Is there a complete gap above band 4 of a hexagonal lattice with space group P6₃/mmc?

An atom in the infinite continuum has H = −∇² + V with

V = −0.6 [cos x + cos y + cos(x − y)] − 0.8 [sin x − sin y − sin(x − y)] sin z.

The coordinates are the phases bᵢ·r of the cell's reciprocal basis, so ∇² = ∂x² + ∂x∂y + ∂y² + 1.5∂z², with energies in units of ħ²b₁²/2m. Reciprocal vectors G = (h, j, l) have integer entries, and |G|² = h² + hj + j² + 1.5l². Bound Δ = min E₅(k) − max E₄(k), over the whole Brillouin zone of the primitive cell.

Bounds are rounded outwards (lower ones down, upper ones up), and squared distances are rounded up. Percentages and bounds on Δ come from the printed numbers, unless marked “before rounding” or “by slope”.

Term by term V ≥ −(0.6×3 + 0.8×3) = −4.2, and subdividing the cell proves V ≥ v = −1.81.

Symmetry and time reversal leave 1/24 of the zone, a polyhedron with corners Γ = (0, 0, 0), M = (1/2, 0, 0), K = (1/3, 1/3, 0), A = (0, 0, 1/2), L = (1/2, 0, 1/2) and H = (1/3, 1/3, 1/2), where |k|² ≤ 17/24. Plane waves up to a cutoff give upper bounds. On the rest H(k) ≥ d(G) = (|G| − |k|max)² − 1.81. If every d exceeds 1, subtracting Σ V|G⟩⟨G|V/(d − 1) over them (Schur) gives a lower matrix, whose levels below 1 are lower bounds at every k. Where a coarse search puts the edges, the two matrices give:

G² up to | waves | least d | E₄ at K | E₅ at (0, 0, 1/4)
3 | 27 | (√4 − 0.842)² − 1.81 ≈ −0.5 | ≤ 1.025, no lower bound | ≤ 0.694, no lower bound
6 | 59 | (√7 − 0.842)² − 1.81 ≈ 1.4 | [0.636, 0.892] | [0.538, 0.643]
10.5 | 149 | (√12 − 0.842)² − 1.81 ≈ 5.1 | [0.88071, 0.88118] | [0.63435, 0.63463]

With 149 waves, the symmetry points and corners show that Δ ≤ 0.726 − 0.88 = −0.154:

k | levels for V = 0 | lower bands, roughly | E₄ | E₅
Γ | 0, 1 (×6) | −0.63, 0.50, 0.50 | [0.566, 0.567] | [0.724, 0.726]
M | 1/4 (×2), 3/4 (×2), 7/4 (×8) | −0.60, 0.18, 0.43 | [0.636, 0.638] | [0.870, 0.871]
K | 1/3 (×3), 4/3 (×3) | −0.60, 0.25, 0.25 | [0.880, 0.882] | [0.907, 0.908]
A | 3/8 (×2), 11/8 (×12) | −0.26, −0.26, 0.81 | [0.805, 0.808] | [0.848, 0.849]
L | 5/8 (×4), 9/8 (×4) | −0.23, −0.23, 0.48 | [0.476, 0.478] | [0.792, 0.794]
H | 17/24 (×6) | −0.22, −0.22, 0.47 | [0.469, 0.471] | [0.730, 0.732]

In between, use that H(k) − |k|² is affine in k. Cut the domain into eight cells and freeze the four lowest states of each centre. Their top Ritz value is at least E₄ and convex in k, so the corners prove E₄ ≤ 0.941, as the two worst cells each keep the better bound that the same test gave on a larger cell, from which they were cut:

corners (worst 6 cells) | top Ritz value there | bound kept from a larger cell
(1/6, 1/6, 0), M, K, (1/3, 1/12, 1/8) | 0.791, 0.688, 0.997, 0.660 | 0.941 on (1/6, 1/6, 0), M, K, (1/6, 1/6, 1/4)
(1/6, 1/6, 0), (1/3, 1/12, 1/8), K, (1/6, 1/6, 1/4) | 0.860, 0.542, 0.942, 0.513 | 0.941 on (1/6, 1/6, 0), M, K, (1/6, 1/6, 1/4)
(1/6, 1/6, 1/4), M, K, H | 0.526, 0.926, 0.913, 0.594 | –
Γ, M, L, (1/6, 1/6, 1/4) | 0.916, 0.924, 0.827, 0.548 | –
Γ, A, L, (1/6, 1/6, 1/4) | 0.872, 0.919, 0.877, 0.555 | –
(1/6, 1/6, 1/4), A, L, H | 0.727, 0.918, 0.586, 0.546 | –

For E₅, cut the domain afresh, and in each cell add to the lower matrix a large multiple of the projector on the centre's four lowest states. That has rank four, so the least eigenvalue μ is still at most E₅. For any point c, μ − |k − c|² is concave in k, so its least value at the corners bounds the whole cell. With rounded entries this gives E₅ ≥ 0.434:

corners (worst 6 cells) | μ there | c | squared distance to c | least difference
(1/4, 0, 1/4), M, L, (1/6, 1/6, 1/4) | 0.709, 0.619, 0.468, 0.791 | (0.5, 0, 0.35) | 0.078, 0.184, 0.034, 0.099 | 0.434
(1/6, 1/6, 1/4), M, L, H | 0.770, 0.559, 0.558, 0.621 | (0.48, 0.04, 0.25) | 0.075, 0.095, 0.095, 0.159 | 0.462
(1/6, 1/6, 1/4), M, K, H | 0.780, 0.561, 0.894, 0.619 | (0.43, 0.15, 0.22) | 0.067, 0.090, 0.098, 0.143 | 0.471
Γ, M, (1/4, 0, 1/4), (1/6, 1/6, 1/4) | 0.527, 0.640, 0.716, 0.758 | (0.14, 0, 0) | 0.020, 0.130, 0.106, 0.127 | 0.507
Γ, M, K, (1/6, 1/6, 1/4) | 0.522, 0.671, 0.890, 0.725 | (0.1, 0, 0) | 0.010, 0.160, 0.244, 0.138 | 0.511
(1/4, 0, 1/4), A, L, (1/6, 1/6, 1/4) | 0.676, 0.810, 0.517, 0.793 | L | 0.157, 0.250, 0, 0.178 | 0.517

Conversely, E₄ ≥ 0.88071 at K and E₅ ≤ 0.5753 at about (0.001, 0, 0.087), found by the bisection below, so Δ ≤ −0.30541. The slack is the distance to that, as a share of its size. Now bisect the worst cell repeatedly, each half keeping its parent's bound if that is better. Here the corner values and distances aren't rounded. For comparison, the last column uses only that √(E + 1.81) has slope at most 1 in k, with at least as many cells.

cells | max E₄ ≤ | min E₅ ≥ | Δ ≥ | slack | time | Δ ≥, by slope
3 + 3 | 1.005 | 0.346 | −0.659 | 116% | 46 ms | −3.223
8 + 8 | 0.941 | 0.435 | −0.506 | 66% | 0.2 s | −2.279
40 + 40 | 0.907 | 0.559 | −0.348 | 14% | 0.98 s | −1.277
200 + 200 | 0.8856 | 0.5748 | −0.3108 | 1.8% | 5.2 s | −0.692
800 + 200 | 0.8816 | 0.5748 | −0.3068 | 0.46% | 8.9 s | −0.448

So −0.3068 ≤ Δ ≤ −0.30541, and the bands overlap. Before rounding, the cutoff's uncertainty in the two levels behind the upper bound makes up 53% of this interval. Discarding the cells whose bounds rule them out puts the maximum within 0.15 of K and the minimum within 0.048 of (0.001, 0, 0.087), up to symmetry, so the overlap is indirect. The symmetry points and corners alone overestimate Δ by at least 0.724 − 0.882 + 0.3054 = 0.1474.

The same proof at other depths gives:

V scaled by | max E₄ | min E₅ | Δ
0.5 | [1.164, 1.214] | [0.760, 0.787] | [−0.454, −0.377]
1 | [0.88071, 0.8816] | [0.5748, 0.5753] | [−0.3068, −0.30541]
1.5 | [0.482, 0.485] | [0.280, 0.299] | [−0.205, −0.183]
2 | [0.061, 0.068] | [−0.358, −0.338] | [−0.426, −0.399]